Bounds on the magnetization curve of the spin-1 Heisenberg antiferromagnet on the bilayer triangular lattice, J = (1, 1)

Spins 1 sit on the infinite bilayer triangular lattice. Its 2D cell has two sites (A1, A2), and A1(1,0) is A1 shifted by (1,0) cells. Each cell's seven bonds form two symmetry classes:
class 1, J₁ = 1: A1–A1(1,0), A1–A1(0,1), A1–A1(1,−1), A2–A2(1,0), A2–A2(0,1), A2–A2(1,−1) (in a layer, making separate nets)
class 2, J₂ = 1: A1–A2 (rungs, making dimers)
H = Σ J Sᵢ·Sⱼ − h Σ Sᶻᵢ counts each bond once, with ħ = 1. Bound the ground-state energy per site e at every h ≥ 0, and the field h* at which all spins become polarized.

Decimal bounds and ranges are rounded outwards (lower ends down, upper ends up). Gaps come from the rounded bounds.

Let c₁, c₂ be the mean of ⟨S·S⟩ over each class, and m that of ⟨Sᶻ⟩. Then e = 3c₁ + (1/2)c₂ − hm. A piece with total spin T has Tᶻ ≤ T, so any rising line under its levels, plotted against T, is an operator inequality in Tᶻ. Averaged over the piece's symmetry copies, it holds for these means in any state. S₁, S₂, … are a piece's spins as listed, and a sum of spins shares its letter with its quantum number.

The bond A1–A1(1,0) has levels −2, −1, 1 at T = 0, 1, 2, so c₁ ≥ max[−2, 2m − 2, 4m − 3].
The bond A1–A2 likewise gives c₂ ≥ max[−2, 2m − 2, 4m − 3].
(a) On the triangle {A1, A1(1,0), A1(0,1)}, T = S₁+S₂+S₃ gives S₁·S₂ + S₁·S₃ + S₂·S₃ = (1/2)T(T+1) − 3. Its lowest level for each T is −3, −2, 0, 3 at T = 0, 1, 2, 3, and Tᶻ averages to 3m. So
  3c₁ ≥ max[−3, 3m − 3, 6m − 4, 9m − 6].
(b) On the 5-site piece {A1, A2, A1(1,0), A1(0,1), A1(1,−1)}, K = S₄+S₅, L = S₃+K, M = S₂+L and T = S₁+M give 2S₁·M + S₃·K = T(T+1) − M(M+1) + (1/2)L(L+1) − (1/2)K(K+1) − 3. Its lowest level for each T is −7, −9, −9, −8, 0, 10 at T = 0, 1, 2, 3, 4, 5, and Tᶻ averages to 5m. So
  8c₁ + 2c₂ ≥ max[−9, 5m − 11, 40m − 32, 50m − 40].

Minimizing e under these, with c₁ ≤ 1, c₂ ≤ 1 and |m| ≤ 1, gives a broken line:
h | optimal c₁, c₂ | optimal m | e ≥
0 to 1 | −1, −1/2 | 0 | −13/4
1 to 4 | −3/4, −3/2 | 1/4 | −3 − (1/4)h
4 to 7 | −2/3, −4/3 | 1/3 | −8/3 − (1/3)h
7 to 8 | −1/3, −1 | 1/2 | −3/2 − (1/2)h
8 to 11 | 0, −1/3 | 2/3 | −1/6 − (2/3)h
above 11 | 1, 1 | 1 | 7/2 − h
As e is concave in h, and its slope is at least −1, only the corners need proof, each by a positive combination of the inequalities. For example:
  h = 0: e = c₁ + (1/2)(4c₁ + c₂) ≥ −1 − 9/4 = −13/4
  h = 7: e = (1/2)(c₂ − 2m) + 3(c₁ − 2m) ≥ −1 − 4 = −5
  h = 11: e = (1/2)(c₂ − 4m) + 3(c₁ − 3m) ≥ −3/2 − 6 = −15/2

Trial states give upper bounds. In the cone state the spins have azimuth 0° at A1, 180° at A2, advancing by 120° and 240° per cell along the axes, and one polar angle θ. So e ≤ −2 sin²θ + (7/2) cos²θ − h cos θ, which is least at cos θ = (1/11)h, up to 1.
State 1 has all spins up: c₁ = 1, c₂ = 1 and m = 1, so e ≤ 7/2 − h.

The pieces are added one at a time below. Gaps are relative to 2.000, the size of the trial energy at h = 0. The last column is what the inequalities allow once e is at most the trial energy, before that is rounded.
h | e ≥ from bonds | with (a) | with (b) | e ≤ | gap | m over its saturated value
0 | −7.000 | −4.000 | −3.250 | −2.000 (cone) | 63% | ≤ 0.43
2 | −7.000 | −4.000 | −3.500 | −2.181 (cone) | 66% | ≤ 0.56
4 | −7.000 | −4.000 | −4.000 | −2.727 (cone) | 64% | ≤ 0.69
6 | −7.000 | −4.667 | −4.667 | −3.636 (cone) | 52% | 0.07 to 0.78
8 | −7.500 | −5.500 | −5.500 | −4.909 (cone) | 30% | 0.23 to 0.87
10 | −8.500 | −6.834 | −6.834 | −6.545 (cone) | 14% | 0.52 to 0.96

Above h = 11 the lower bound equals the polarized state's energy, so h* ≤ 11. The cone is lower than that state up to h = 11. So h* = 11 exactly.